A particle in a polyiamond of 25 triangles

·· ·· ·· ·· ·· ·· ▲A ·· ▲B ··
·· ▲C ·· ▲D ·· ▲E ▼F ▲G ▼H ▲I
▲J ▼K ▲L ▼M ▲N ▼O ▲P ·· ·· ▼Q
·· ▲R ▼S ▲T ▼U ▲V ▼W ·· ·· ··
▲X ▼Y ·· ·· ·· ·· ·· ·· ·· ··

These equilateral triangles of side 1 are joined along their common edges. Bound the lowest eigenvalue λ₁ of the continuum −∇² with hard walls. How much must be known about the higher levels?

Bounds are rounded outwards (lower ones down, upper ones up), and the tabulated levels μ are rounded down and Ritz values up. Gaps come from the printed bounds.

The area is 25√3/4, so Faber–Krahn gives λ₁ ≥ 1.678. Along the three lattice directions, chord lengths ℓ are at most (4, 4, 3) in L, M and N; (4, 3, 3) in S, T and U; (4, 4, 2) in O. Each chord costs at least π²/ℓ², |∇ψ|² is 2/3 of the three squared derivatives' sum, and no triangle, listed or not, has a smaller Σ1/ℓ² than the first, so λ₁ ≥ (2π²/3)(1/16 + 1/16 + 1/9) ≥ 1.553.

Crouzeix–Raviart functions are linear on each triangle and match only at edge midpoints. Their lowest level μ obeys μu = 16u − 4s, where s sums u over the other edges of an edge's two triangles. By Collatz–Wielandt, the largest s/u for any positive u on the 26 inner edges bounds μ from below:

edge | u | s | s/u ≤
AF | 10 | 20 + 11 = 31 | 3.100
BH | 4 | 6 + 4 = 10 | 2.500
CK | 31 | 31 + 71 = 102 | 3.291
DM | 57 | 92 + 97 = 189 | 3.316
EF | 20 | 10 + 45 + 11 = 66 | 3.300
EO | 45 | 20 + 83 + 45 = 148 | 3.289
FG | 11 | 10 + 20 + 6 = 36 | 3.273
GH | 6 | 4 + 11 + 4 = 19 | 3.167
HI | 4 | 4 + 6 + 2 = 12 | 3.000
IQ | 2 | 4 | 2.000
JK | 31 | 31 + 71 = 102 | 3.291
KL | 71 | 31 + 31 + 92 + 80 = 234 | 3.296
LM | 92 | 57 + 71 + 80 + 97 = 305 | 3.316
LS | 80 | 71 + 92 + 46 + 56 = 265 | 3.313
MN | 97 | 57 + 92 + 83 + 88 = 320 | 3.299
NO | 83 | 45 + 97 + 88 + 45 = 275 | 3.314
NU | 88 | 97 + 83 + 59 + 51 = 290 | 3.296
OP | 45 | 45 + 83 + 21 = 149 | 3.312
PW | 21 | 45 + 22 = 67 | 3.191
RS | 46 | 80 + 16 + 56 = 152 | 3.305
RY | 16 | 46 + 5 = 51 | 3.188
ST | 56 | 80 + 46 + 59 = 185 | 3.304
TU | 59 | 88 + 56 + 51 = 195 | 3.306
UV | 51 | 88 + 59 + 22 = 169 | 3.314
VW | 22 | 21 + 51 = 72 | 3.273
XY | 5 | 16 | 3.200

So μ ≥ 16 − 4×63/19 = 52/19, from DM. Liu's bound 1/λ₁ ≤ 1/μ + (0.1893h)² allows for what such functions miss on triangles of side h. With h = 1 it gives λ₁ ≥ 2.492. From above, take a continuous piecewise linear ψ with these values on the lattice with h = 1/2, where dots lie on the wall:

                             ·       ·
                           ·   ·   ·   ·
         ·       ·       ·   0   ·   0   ·
       ·   ·   ·   ·   ·   1   0   0   0   ·
     ·   2   ·   6   ·   5   ·   ·   ·   0   ·
   ·   2   6  12  15  14   9   ·       ·   ·
 ·   ·   ·  11  18  19  15   7   ·       ·
       ·   5  10  13  12   7   ·
     ·   1   ·   ·   ·   ·   ·
   ·   0   ·
 ·   ·   ·

With Σψ² = 2320 and Σψψ′ = 5284 over neighbouring pairs, λ₁ ≤ 32(6960 − 5284)/(6960 + 5284) ≤ 4.381. On finer meshes, the same two methods give:

h | edges | μ | lower | upper | gap/upper | time
1/2 | 127 | 3.374 | 3.275 | 4.373 | 25% | 10 ms
1/4 | 554 | 3.6133 | 3.584 | 3.984 | 10% | 20 ms
1/8 | 2308 | 3.7098 | 3.702 | 3.857 | 4.0% | 50 ms
1/16 | 9416 | 3.749 | 3.747 | 3.810 | 1.7% | 0.4 s (also bounding λ₂ to λ₅)

The finest mesh also proves λ₂ ≥ ρ = 6.84. For a normalized trial state u of energy Λ < ρ and a field σ with div σ = −Λu, let η² = ∫|σ − ∇u|². Lehmann–Goerisch gives 1/λ₁ ≤ 1/Λ + ρη²/(Λ²(ρ − Λ)).

degree | triangles | η² | lower | upper Λ | gap/upper | time
2 | 100 | 0.113 | 3.61 | 3.86 | 6.5% | 10 ms
4 | 100 | 0.0297 | 3.731 | 3.797 | 1.7% | 20 ms
2 | 248, graded | 0.017 | 3.755 | 3.7934 | 1.0% | 20 ms
4 | 396, graded | 0.00014 | 3.77803 | 3.77835 | 0.0085% | 60 ms

Keep degree 4 without grading, whose lowest Ritz values are 3.797, 6.929, 9.671 and 11.15. With n states, ρ must bound level n + 1 and exceed the n-th of these.

n | source of ρ | ρ | λ₁ ≥ | gap/3.797
1 | two equal discs (Krahn–Szegő) | 3.35 | no bound | –
1 | h = 1/2 | 5.79 | 3.712 | 2.2%
1 | h = 1/4 | 6.49 | 3.726 | 1.9%
1 | h = 1/16 | 6.84 | 3.731 | 1.7%
2 | h = 1/16 | 9.49 | 3.747 | 1.3%
4 | h = 1/16 | 11.7 | 3.750 | 1.2%